A sum of squares for the Hubbard model on a square with a triangular roof

The operator cᵢσ removes an electron of spin σ, with nᵢσ = c†ᵢσcᵢσ and nᵢ = nᵢ↑ + nᵢ↓. Summing over both spins, over all sites and over the bonds 1–2, 1–4, 1–5, 2–3, 2–5, 3–4, H = −Σ t(c†ᵢσcⱼσ + h.c.) + Σ U nᵢ↑nᵢ↓. There are N particles. Enclose the lowest eigenvalue E₀ for
  t = −2 on 3–4, −1 on 1–5, 2–5 and 3 elsewhere; U = 4; N = 4

Bounds are rounded outwards (lower ones down, upper ones up). Unless stated otherwise, percentages come from the rounded numbers as printed.

The aim is to write the energy as a constant plus squares A†A, whose means cannot be negative. H is unchanged by complex conjugation, ↑ ↔ ↓ and the site permutation (1 2)(3 4). Average the ground state over the group that these generate, and write ≃ between operators that then have equal means. Then H ≃ −12c†₁↑c₂↑ − 24c†₁↑c₄↑ + 8c†₁↑c₅↑ + 8c†₃↑c₄↑ + 8n₁↑n₁↓ + 8n₃↑n₃↓ + 4n₅↑n₅↓. Take
  A₁ = 6c₁↑ − 10c₂↑ + 8c₃↑ − 3c₅↑ − 3n₂↓c₂↑
    A₁†A₁ = 36n₁↑ + 100n₂↑ + 64n₃↑ + 9n₅↑ + 69n₂↑n₂↓ − (60c†₁↑c₂↑ − 48c†₁↑c₃↑ + 18c†₁↑c₅↑ + 80c†₂↑c₃↑ − 30c†₂↑c₅↑ + 24c†₃↑c₅↑ + 18n₂↓c†₁↑c₂↑ + 24n₂↓c†₂↑c₃↑ − 9n₂↓c†₂↑c₅↑ + h.c.) ≃ 136n₁↑ + 64n₃↑ + 9n₅↑ − 120c†₁↑c₂↑ + 96c†₁↑c₃↑ − 160c†₁↑c₄↑ + 24c†₁↑c₅↑ − 48c†₃↑c₅↑ + 69n₁↑n₁↓ − 36n₁↑c†₁↓c₂↓ − 48n₁↑c†₁↓c₄↓ + 18n₁↑c†₁↓c₅↓
  A₂ = 3c₂↑ − 4c₃↑ − 4c₄↑ − 4n₃↓c₃↑
    A₂†A₂ = 9n₂↑ + 16n₃↑ + 16n₄↑ + 48n₃↑n₃↓ − (12c†₂↑c₃↑ + 12c†₂↑c₄↑ − 16c†₃↑c₄↑ + 12n₃↓c†₂↑c₃↑ − 16n₃↓c†₃↑c₄↑ + h.c.) ≃ 9n₁↑ + 32n₃↑ − 24c†₁↑c₃↑ − 24c†₁↑c₄↑ + 32c†₃↑c₄↑ + 48n₃↑n₃↓ + 32n₃↑c†₃↓c₄↓ − 24n₄↑c†₁↓c₄↓
  A₃ = 9c†₁↑ + 4c†₂↑ + 6c†₄↑ − 4c†₅↑ − 4n₁↓c†₁↑
    A₃†A₃ = 149 − 81n₁↑ − 56n₁↓ − 16n₂↑ − 36n₄↑ − 16n₅↑ + 56n₁↑n₁↓ − (36c†₁↑c₂↑ + 54c†₁↑c₄↑ − 36c†₁↑c₅↑ + 24c†₂↑c₄↑ − 16c†₂↑c₅↑ − 24c†₄↑c₅↑ − 16n₁↓c†₁↑c₂↑ − 24n₁↓c†₁↑c₄↑ + 16n₁↓c†₁↑c₅↑ + h.c.) ≃ 149 − 153n₁↑ − 36n₃↑ − 16n₅↑ − 72c†₁↑c₂↑ − 48c†₁↑c₃↑ − 108c†₁↑c₄↑ + 104c†₁↑c₅↑ + 48c†₃↑c₅↑ + 56n₁↑n₁↓ + 32n₁↑c†₁↓c₂↓ + 48n₁↑c†₁↓c₄↓ − 32n₁↑c†₁↓c₅↓
  A₄ = 3c†₁↓c†₄↑ − 4c†₃↓c†₄↑ − 6c†₄↑c†₄↓ (a Q condition, as squares of pairs c†c† are called)
    A₄†A₄ = 61 − 9n₁↓ − 16n₃↓ − 61n₄↑ − 36n₄↓ + 9n₁↓n₄↑ + 16n₃↓n₄↑ + 36n₄↑n₄↓ + (12c†₁↓c₃↓ − 18c†₁↓c₄↓ + 24c†₃↓c₄↓ − 12n₄↑c†₁↓c₃↓ + 18n₄↑c†₁↓c₄↓ − 24n₄↑c†₃↓c₄↓ + h.c.) ≃ 61 − 9n₁↑ − 113n₃↑ + 24c†₁↑c₃↑ − 36c†₁↑c₄↑ + 48c†₃↑c₄↑ + 9n₁↑n₄↓ + 36n₃↑n₃↓ + 16n₃↑n₄↓ − 48n₃↑c†₃↓c₄↓ − 24n₄↑c†₁↓c₃↓ + 36n₄↑c†₁↓c₄↓
  A₅ = 3c†₃↑c₂↓ − 2c†₃↑c₃↓ − 4c†₃↑c₄↓ (a G condition, as squares of one-body operators are called)
    A₅†A₅ = 9n₂↓ + 4n₃↓ + 16n₄↓ − 9n₂↓n₃↑ − 4n₃↑n₃↓ − 16n₃↑n₄↓ − (6c†₂↓c₃↓ + 12c†₂↓c₄↓ − 8c†₃↓c₄↓ − 6n₃↑c†₂↓c₃↓ − 12n₃↑c†₂↓c₄↓ + 8n₃↑c†₃↓c₄↓ + h.c.) ≃ 9n₁↑ + 20n₃↑ − 24c†₁↑c₃↑ − 12c†₁↑c₄↑ + 16c†₃↑c₄↑ − 9n₁↑n₄↓ − 4n₃↑n₃↓ − 16n₃↑n₄↓ − 16n₃↑c†₃↓c₄↓ + 24n₄↑c†₁↓c₃↓ + 12n₄↑c†₁↓c₄↓
Let W = A₁†A₁ + 2A₂†A₂ + A₃†A₃ + A₄†A₄ + A₅†A₅, and compare it with the energy term by term:
operator | coefficient in W | in 16H
c†₁↑c₂↑ | −120 − 72 = −192 | −192
c†₁↑c₄↑ | −160 + 2·(−24) − 108 − 36 − 12 = −364 | −384
c†₁↑c₅↑ | 24 + 104 = 128 | 128
c†₃↑c₄↑ | 2·32 + 48 + 16 = 128 | 128
n₁↑n₁↓ | 69 + 56 = 125 | 128
n₃↑n₃↓ | 2·48 + 36 − 4 = 128 | 128
n₅↑n₅↓ | 0 | 64
n₁↑ | 136 + 2·9 − 153 − 9 + 9 = 1 | 0
c†₁↑c₃↑ | 96 + 2·(−24) − 48 + 24 − 24 = 0 | 0
n₁↑c†₁↓c₂↓ | −36 + 32 = −4 | 0
n₃↑ | 64 + 2·32 − 36 − 113 + 20 = −1 | 0
c†₃↑c₅↑ | −48 + 48 = 0 | 0
n₁↑c†₁↓c₄↓ | −48 + 48 = 0 | 0
n₅↑ | 9 − 16 = −7 | 0
n₁↑c†₁↓c₅↓ | 18 − 32 = −14 | 0
n₄↑c†₁↓c₄↓ | 2·(−24) + 36 + 12 = 0 | 0
n₃↑c†₃↓c₄↓ | 2·32 − 48 − 16 = 0 | 0
n₁↑n₄↓ | 9 − 9 = 0 | 0
n₄↑c†₁↓c₃↓ | −24 + 24 = 0 | 0
n₃↑n₄↓ | 16 − 16 = 0 | 0
1 | 149 + 61 = 210 | 0
So 16H ≃ W − 210 − n₁↑ + n₃↑ + 7n₅↑ − 20c†₁↑c₄↑ + 3n₁↑n₁↓ + 64n₅↑n₅↓ + 4n₁↑c†₁↓c₂↓ + 14n₁↑c†₁↓c₅↓. As ⟨W⟩ ≥ 0 and products of n's have means in [0, 1] and the other terms in [−½, ½], E₀ ≥ (−210 − 1 − 10 − 2 − 7)/16 = −115/8 = −14.375.

For an upper bound, fill the orthogonal orbitals (3, 0, −2, 4, −1) and (1, 2, 2, 0, −1) with both spins. Then γᵢⱼ = ⟨c†ᵢcⱼ⟩ for one spin is the sum of vᵢvⱼ/|v|² over the orbitals v, so γ₁₁ = γ₂₂ = γ₁₄ = γ₂₃ = 2/5, γ₃₃ = γ₄₄ = 8/15, γ₅₅ = 2/15, γ₁₂ = 1/5, γ₁₅ = γ₂₅ = −1/5, γ₃₄ = −4/15. By Wick's theorem, ⟨nᵢnⱼ⟩ = γᵢᵢγⱼⱼ − γᵢⱼ², without the last term for opposite spins, so ⟨n₁↑n₁↓⟩ = ⟨n₂↑n₂↓⟩ = 4/25, ⟨n₃↑n₃↓⟩ = ⟨n₄↑n₄↓⟩ = 64/225, ⟨n₅↑n₅↓⟩ = 4/225. This gives −12·(1/5) − 24·(2/5) + 8·(−1/5) + 8·(−4/15) = −236/15 from the hopping and 8·(4/25) + 8·(64/225) + 4·(4/225) = 272/75 from the interaction. So ⟨H⟩ = −908/75 ≤ −12.1066.

Hence −14.375 ≤ E₀ ≤ −12.1066, a gap of 14% of the energy that the trial state gains by hopping (15.733). Numerically (uncertified) E₀ ≈ −13.0369, so the lower bound has 59% of the slack. Of the unrounded lower bound's slack in the ground state, in shares rounded to add up, the squares in turn hold 3%, 10%, 10%, 4%, 7%, and the leftover terms 66%.